A sum of squares for a multi-spin Ising model in a transverse field on an infinite decorated chain of three sites per cell

Each site has a spin ½ with Pauli matrices X, Y, Z, and a string is a product of these. H is the sum of h over all shifts of the site numbers by multiples of 3. Enclose the ground-state energy per cell, e₀, for
  (a) h = Z₁Z₃Z₅Z₆ + Z₂Z₃Z₆ − 2X₁ − 2X₂ − 3X₃
  (b) h = Z₁Z₃Z₅Z₆ + Z₂Z₃Z₆ − X₁ − X₂ − X₃
  (c) h = Z₁Z₃Z₅Z₆ + Z₂Z₃Z₆ − X₁ − X₂ − 2X₃

Bounds are rounded outwards (lower ones down, upper ones up). Unless stated otherwise, percentages come from the rounded numbers as printed.

(a) Giving each term its own lowest eigenvalue, e₀ ≥ −9. The aim is to write the energy as a constant plus squares A†A, whose means cannot be negative. H is unchanged by shifts. Average the ground state over them, and write ≃ between operators that then have equal means. In A†A, two strings with real coefficients leave a cross term only if they commute, and a relative factor i reverses that. Take
  A₁ = 10Z₁Z₃Z₅Z₆ + 3X₁ − 10iY₁Z₃Z₅Z₆
    A₁†A₁ = 209 − 200X₁ + 60Z₁Z₃Z₅Z₆
  A₂ = 3 − 3X₁ − 6iY₂Z₃Z₆ + 6iZ₂Y₃Z₆ − Z₁Z₂Z₅
    A₂†A₂ = 91 − 18X₁ − 6Z₁Z₂Z₅ − 72X₂X₃ + 12Z₁X₂Z₃Z₅Z₆
  A₃ = 10 + Z₁Z₃Z₅Z₆ + 2Z₂Z₃Z₆ − 4X₂ − 6X₃
    A₃² = 157 + 20Z₁Z₃Z₅Z₆ + 40Z₂Z₃Z₆ − 80X₂ − 120X₃ + 4Z₁Z₂Z₅ − 8Z₁X₂Z₃Z₅Z₆ + 48X₂X₃
Let W = A₁†A₁ + 2A₂†A₂ + 3A₃², and compare it with the energy term by term:
operator | coefficient in W | in 120h
Z₁Z₃Z₅Z₆ | 60 + 3·20 = 120 | 120
Z₂Z₃Z₆ | 3·40 = 120 | 120
X₁ | −200 + 2·(−18) = −236 | −240
X₂ | 3·(−80) = −240 | −240
X₃ | 3·(−120) = −360 | −360
Z₁Z₂Z₅ | 2·(−6) + 3·4 = 0 | 0
X₂X₃ | 2·(−72) + 3·48 = 0 | 0
Z₁X₂Z₃Z₅Z₆ | 2·12 + 3·(−8) = 0 | 0
1 | 209 + 2·91 + 3·157 = 862 | 0
So 120h ≃ W − 862 − 4X₁. As ⟨W⟩ ≥ 0 and no string's mean exceeds 1 in size, e₀ ≥ (−862 − 4)/120 = −433/60 ≥ −7.2167.

For an upper bound, take the state with X₁ = X₂ = X₃ = 1, repeated every three sites. Only products of the fixed strings have nonzero means, so ⟨Z₁Z₃Z₅Z₆⟩ = ⟨Z₂Z₃Z₆⟩ = 0. This gives ⟨h⟩ = −2 − 2 − 3 = −7.

Hence −7.2167 ≤ e₀ ≤ −7, a gap of 3.1% of the trial energy's depth below the spectrum's mean (at 0). A ring of 12 sites gives −7.114 (uncertified). Of the unrounded lower bound's slack in that ring, in shares rounded to add up, the squares in turn hold 32%, 12%, 56%, and the leftover terms under 1%.

(b) Term by term, e₀ ≥ −5. Average as before. Take
  A₁ = 9 + 4Z₁Z₃Z₅Z₆ − 5X₁ − 4X₃ + 2iY₂Z₃Z₆
    A₁†A₁ = 142 + 72Z₁Z₃Z₅Z₆ − 90X₁ − 72X₃ + 40X₁X₃ − 16Y₂Y₃Z₆
  A₂ = 11 + 6Z₂Z₃Z₆ − 8X₂ − 2iZ₂Y₃Z₆ − Z₁Z₂Z₅
    A₂†A₂ = 226 + 132Z₂Z₃Z₆ − 176X₂ − 22Z₁Z₂Z₅ − 24X₃ − 12Z₁Z₃Z₅Z₆ + 32Y₂Y₃Z₆
  A₃ = 3X₄ − 4X₆ + 2iZ₂Z₃Y₆ + 2iZ₁Z₃Z₅Y₆
    A₃†A₃ = 33 − 24X₄X₆ + 16Z₂Z₃Z₆ + 16Z₁Z₃Z₅Z₆ + 8Z₁Z₂Z₅ ≃ 33 − 24X₁X₃ + 16Z₂Z₃Z₆ + 16Z₁Z₃Z₅Z₆ + 8Z₁Z₂Z₅
Let W = 2A₁†A₁ + A₂†A₂ + 3A₃†A₃:
operator | in W | in 180h
Z₁Z₃Z₅Z₆ | 2·72 − 12 + 3·16 = 180 | 180
Z₂Z₃Z₆ | 132 + 3·16 = 180 | 180
X₁ | 2·(−90) = −180 | −180
X₂ | −176 | −180
X₃ | 2·(−72) − 24 = −168 | −180
X₁X₃ | 2·40 + 3·(−24) = 8 | 0
Y₂Y₃Z₆ | 2·(−16) + 32 = 0 | 0
Z₁Z₂Z₅ | −22 + 3·8 = 2 | 0
1 | 2·142 + 226 + 3·33 = 609 | 0
So 180h ≃ W − 609 − 4X₂ − 12X₃ − 8X₁X₃ − 2Z₁Z₂Z₅. Thus e₀ ≥ (−609 − 4 − 12 − 8 − 2)/180 = −127/36 ≥ −3.5278.

For an upper bound, start from the state with X₁ = X₂ = X₃ = 1, repeated every three sites. With c = cos θ and s = sin θ, U = exp(iθG/2) has U†PU = cP + i·sPG if P anticommutes with G. Apply U, with all its repeats, in turn for
  G = Y₂Z₃Z₆, c₁ = 24/25, s₁ = −7/25
  G = Y₁Z₃Z₅Z₆, c₂ = 24/25, s₂ = −7/25
Only products of the fixed strings have nonzero means in the starting state, so ⟨Z₁Z₃Z₅Z₆⟩ = s₂ = −7/25, ⟨Z₂Z₃Z₆⟩ = s₁ = −7/25, ⟨X₁⟩ = c₂ = 24/25, ⟨X₂⟩ = c₁c₂ = 576/625, ⟨X₃⟩ = c₁²c₂² = 331776/390625. This gives ⟨h⟩ = −7/25 − 7/25 − 24/25 − 576/625 − 331776/390625 ≤ −3.2909.

Hence −3.5278 ≤ e₀ ≤ −3.2909, a gap of 7.2% of the trial energy's depth below the spectrum's mean (at 0). A ring of 12 sites gives −3.312. The squares hold 30%, 27%, 28%, and the leftover terms 15%.

(c) Term by term, e₀ ≥ −6. Average as before. Take
  A₁ = 3 + 10Z₁Z₃Z₅Z₆ + iY₂Z₃Z₆ − 9iZ₁Z₃Z₅Y₆ + 3Z₁Z₂Z₅
    A₁†A₁ = 200 + 60Z₁Z₃Z₅Z₆ + 18Z₁Z₂Z₅ − 180X₆ + 60Z₂Z₃Z₆ + 6Z₁X₂Z₃Z₅Z₆ ≃ 200 + 60Z₁Z₃Z₅Z₆ + 18Z₁Z₂Z₅ − 180X₃ + 60Z₂Z₃Z₆ + 6Z₁X₂Z₃Z₅Z₆
  A₂ = 3 + Z₁Z₃Z₅Z₆ − 3X₁
    A₂² = 19 + 6Z₁Z₃Z₅Z₆ − 18X₁
  A₃ = 2Z₁Z₃Z₅Z₆ − 9Z₂Z₃Z₆ − 3X₂ + 10iY₂Z₃Z₆
    A₃†A₃ = 194 − 36Z₁Z₂Z₅ − 12Z₁X₂Z₃Z₅Z₆ − 180X₂ + 60Z₂Z₃Z₆
Let W = 2A₁†A₁ + 10A₂² + A₃†A₃:
operator | in W | in 180h
Z₁Z₃Z₅Z₆ | 2·60 + 10·6 = 180 | 180
Z₂Z₃Z₆ | 2·60 + 60 = 180 | 180
X₁ | 10·(−18) = −180 | −180
X₂ | −180 | −180
X₃ | 2·(−180) = −360 | −360
Z₁Z₂Z₅ | 2·18 − 36 = 0 | 0
Z₁X₂Z₃Z₅Z₆ | 2·6 − 12 = 0 | 0
1 | 2·200 + 10·19 + 194 = 784 | 0
So 180h ≃ W − 784. As ⟨W⟩ ≥ 0, e₀ ≥ −196/45 ≥ −4.3556.

For an upper bound, start from the state with X₁ = X₂ = X₃ = 1, repeated every three sites. Apply U, with all its repeats, in turn for
  G = Y₂Z₃Z₆, c₁ = 40/41, s₁ = −9/41
  G = Y₁Z₃Z₅Z₆, c₂ = 40/41, s₂ = −9/41
Then ⟨Z₁Z₃Z₅Z₆⟩ = s₂ = −9/41, ⟨Z₂Z₃Z₆⟩ = s₁ = −9/41, ⟨X₁⟩ = c₂ = 40/41, ⟨X₂⟩ = c₁c₂ = 1600/1681, ⟨X₃⟩ = c₁²c₂² = 2560000/2825761. This gives ⟨h⟩ = −9/41 − 9/41 − 40/41 − 1600/1681 − 2·(2560000/2825761) ≤ −4.1783.

Hence −4.3556 ≤ e₀ ≤ −4.1783, a gap of 4.2% of the trial energy's depth below the spectrum's mean (at 0). A ring of 12 sites gives −4.191. The squares hold 67%, 8%, 25%.